Do the charges −1, −1.05 and 0.95 bind at masses 1, 0.9 and 1/4?

In the 3D continuum (ħ = 1), three particles with masses 1, 0.9 and 1/4 and charges −1, −1.05 and 0.95 have
H = p₁²/2 + 5p₂²/9 + 2p₃² + 1.05/r₁₂ − 0.95/r₁₃ − 0.9975/r₂₃.
E is the bottom of the spectrum at zero total momentum.

Final and intermediate bounds are rounded outwards (lower ones down, upper ones up), with their coefficients rounded in the safe direction. Percentages come from the printed numbers.

1. The threshold. The atom 13 has reduced mass 0.2 and energy −0.09025 and the atom 23 has reduced mass 9/46 and energy −1432809/14720000, so binding means E < −1432809/14720000 ≈ −0.09734. Far away, particle 1 feels 1/(10r), so any binding has to come from short distances.

2. One exponential. Any state's mean energy bounds E from above. Put r₁₂ = x + y, r₁₃ = x + z, r₂₃ = y + z, with volume r₁₂r₁₃r₂₃ dx dy dz. For the weight exp(−αx − βy − γz), let Π = αβγ. In units of 1/Π³, the overlap (the integral of 1) is 2(α + β + γ)(αβ + αγ + βγ) − 4Π, and the integral of 1/r₁₂ is 2α²β² + (α + β + γ)Π. By parts, ψ = e^(−F) has ⟨p²⟩ = ⟨∇²F⟩/2. Between two exponentials with exponents a, b and a′, b′ at a particle, its p² gives (a + b)(a′ + b′) − (ab′ + a′b)(1 − cos θ), with θ the angle there, and the integral of 1 − cos θ₁ is 4α²(β + γ). Take ψ = exp(−r₁₂/2 − 13r₂₃/2).
ψ² has (α, β, γ) = (1, 14, 13), Π = 182 and overlap 2·28·209 − 4·182 = 10976. 1/r₁₂ gives 2·14² + 5096 = 5488, 1/r₁₃ gives 2·13² + 5096 = 5434 and 1/r₂₃ gives 2·182² + 5096 = 71344.
Then p₁² gives (1/2)·5488 = 2744, p₂² gives (1/2)·5488 + (13/2)·71344 = 466480 and p₃² gives (13/2)·71344 = 463736. The kinetic energy is (1/2)·2744 + (5/9)·466480 + 2·463736 = 10691996/9 and the net attraction is −1.05·5488 + 0.95·5434 + 0.9975·71344 = 70565.54.
Multiplying the exponents by λ gives ⟨H⟩ ≤ 108.24λ² − 6.4290λ. At λ ≈ 0.02970, E ≤ −6.4290²/(4·108.24) ≤ −0.09546. That is 1.9% above −1432809/14720000.

3. Two exponentials. Take ψ = φ + χ/3, with φ = exp(−r₁₂ − 15r₂₃) and χ = exp(r₁₂ − 12r₁₃ − 4r₂₃).
φ² has (α, β, γ) = (2, 32, 30), Π = 1920 and overlap 2·64·1084 − 4·1920 = 131072. 1/r₁₂ gives 2·64² + 122880 = 131072, 1/r₁₃ gives 2·60² + 122880 = 130080 and 1/r₂₃ gives 2·960² + 122880 = 1966080.
Then p₁² gives 131072, p₂² gives 131072 + 15·1966080 = 29622272 and p₃² gives 15·1966080 = 29491200. The kinetic energy is (1/2)·131072 + (5/9)·29622272 + 2·29491200 = 679542784/9 and the net attraction is −1.05·131072 + 0.95·130080 + 0.9975·1966080 = 1947115.2.
φχ has (α, β, γ) = (12, 19, 31), Π = 7068 and overlap 2·62·1189 − 4·7068 = 119164. 1/r₁₂ gives 2·228² + 438216 = 542184, 1/r₁₃ gives 2·372² + 438216 = 714984 and 1/r₂₃ gives 2·589² + 438216 = 1132058. The three 1 − cos θ give 28800, 62092 and 119164.
Then p₁² gives 11·119164 − 12·28800 = 965204, p₂² gives 48·119164 + 11·62092 = 6402884 and p₃² gives 240·119164 − 180·119164 = 7149840. The kinetic energy is (1/2)·965204 + (5/9)·6402884 + 2·7149840 = 165054958/9 and the net attraction is −1.05·542184 + 0.95·714984 + 0.9975·1132058 = 1239169.455.
χ² has (α, β, γ) = (22, 6, 32), Π = 4224 and overlap 2·60·1028 − 4·4224 = 106464. 1/r₁₂ gives 2·132² + 253440 = 288288, 1/r₁₃ gives 2·704² + 253440 = 1244672 and 1/r₂₃ gives 2·192² + 253440 = 327168.
Then p₁² gives −288288 + 12·1244672 = 14647776, p₂² gives −288288 + 4·327168 = 1020384 and p₃² gives 12·1244672 + 4·327168 = 16244736. The kinetic energy is (1/2)·14647776 + (5/9)·1020384 + 2·16244736 = 40380240 and the net attraction is −1.05·288288 + 0.95·1244672 + 0.9975·327168 = 1206086.08.
Relative to φ², the other two have the weights (2/3)·(160/589)³ ≈ 0.01336358 and (1/9)·(5/11)³ ≈ 0.01043493. The sums are about 133775.4 for the norm, 76171200 for the kinetic energy and 1976260 for the attraction.
Multiplying the exponents by λ gives ⟨H⟩ ≤ 569.40λ² − 14.772λ. At λ ≈ 0.01297, E ≤ −14.772²/(4·569.40) ≤ −0.09580.

Result: E ≤ −1432809/14720000, the threshold itself. The trial states reach only −0.09580, so they fail to prove binding. Their failure doesn't prove its absence.

Second case. Three particles with masses 1, 0.9 and 1/4 and charges −1, −1 and 1 have
H = p₁²/2 + 5p₂²/9 + 2p₃² + 1/r₁₂ − 1/r₁₃ − 1/r₂₃.

1. The threshold. The atom 13 has reduced mass 0.2 and energy −0.1 and the atom 23 has reduced mass 9/46 and energy −9/92, so binding means E < −0.1.

2. One exponential. Take ψ = exp(−r₁₂/2 − 13r₁₃/2).
ψ² has (α, β, γ) = (14, 1, 13), Π = 182 and overlap 2·28·209 − 4·182 = 10976. 1/r₁₂ gives 2·14² + 5096 = 5488, 1/r₁₃ gives 2·182² + 5096 = 71344 and 1/r₂₃ gives 2·13² + 5096 = 5434.
Then p₁² gives (1/2)·5488 + (13/2)·71344 = 466480, p₂² gives (1/2)·5488 = 2744 and p₃² gives (13/2)·71344 = 463736. The kinetic energy is (1/2)·466480 + (5/9)·2744 + 2·463736 = 10460128/9 and the net attraction is −5488 + 71344 + 5434 = 71290.
Multiplying the exponents by λ gives ⟨H⟩ ≤ 105.89λ² − 6.4950λ. At λ ≈ 0.03067, E ≤ −6.4950²/(4·105.89) ≤ −0.09959. That is 0.41% above −0.1.

3. Two exponentials. Take ψ = φ + 0.8χ, with φ = exp(−3r₁₃ − 9r₂₃) and χ = exp(−r₁₂ − 9r₁₃ − r₂₃).
φ² has (α, β, γ) = (6, 18, 24), Π = 2592 and overlap 2·48·684 − 4·2592 = 55296. 1/r₁₂ gives 2·108² + 124416 = 147744, 1/r₁₃ gives 2·144² + 124416 = 165888 and 1/r₂₃ gives 2·432² + 124416 = 497664.
Then p₁² gives 3·165888 = 497664, p₂² gives 9·497664 = 4478976 and p₃² gives 3·165888 + 9·497664 = 4976640. The kinetic energy is (1/2)·497664 + (5/9)·4478976 + 2·4976640 = 12690432 and the net attraction is −147744 + 165888 + 497664 = 515808.
φχ has (α, β, γ) = (13, 11, 22), Π = 3146 and overlap 2·46·671 − 4·3146 = 49148. 1/r₁₂ gives 2·143² + 144716 = 185614, 1/r₁₃ gives 2·286² + 144716 = 308308 and 1/r₂₃ gives 2·242² + 144716 = 261844. The three 1 − cos θ give 22308, 16940 and 46464.
Then p₁² gives 30·49148 − 3·22308 = 1407516, p₂² gives 18·49148 − 9·16940 = 732204 and p₃² gives 120·49148 − 84·46464 = 1994784. The kinetic energy is (1/2)·1407516 + (5/9)·732204 + 2·1994784 = 5100106 and the net attraction is −185614 + 308308 + 261844 = 384538.
χ² has (α, β, γ) = (20, 4, 20), Π = 1600 and overlap 2·44·560 − 4·1600 = 42880. 1/r₁₂ gives 2·80² + 70400 = 83200, 1/r₁₃ gives 2·400² + 70400 = 390400 and 1/r₂₃ gives 2·80² + 70400 = 83200.
Then p₁² gives 83200 + 9·390400 = 3596800, p₂² gives 83200 + 83200 = 166400 and p₃² gives 9·390400 + 83200 = 3596800. The kinetic energy is (1/2)·3596800 + (5/9)·166400 + 2·3596800 = 81760000/9 and the net attraction is −83200 + 390400 + 83200 = 390400.
Relative to φ², the other two have the weights 1.6·(1296/1573)³ ≈ 0.89484707 and 0.64·(81/50)³ ≈ 2.7209779. The sums are about 215951.5 for the norm, 41972820 for the kinetic energy and 1922180 for the attraction.
Multiplying the exponents by λ gives ⟨H⟩ ≤ 194.363λ² − 8.90098λ. At λ ≈ 0.02290, E ≤ −8.90098²/(4·194.363) ≤ −0.10190.

Result: E ≤ −0.10190. The system is bound by at least 0.10190 − 0.1 = 0.0019, or about 1.9% of the atom's binding energy, which step 2's state missed. A large basis gives −0.10624 (uncertified), so the proof finds about 30% of the binding.
Step 3's state has ⟨1/r₁₂⟩ ≤ 0.0573, ⟨1/r₁₃⟩ ≈ 0.159 and ⟨1/r₂₃⟩ ≈ 0.102. So it stays below −0.1 while the coefficient of 1/r₁₂ is under 1 + 0.0019/0.0573 ≥ 1.033.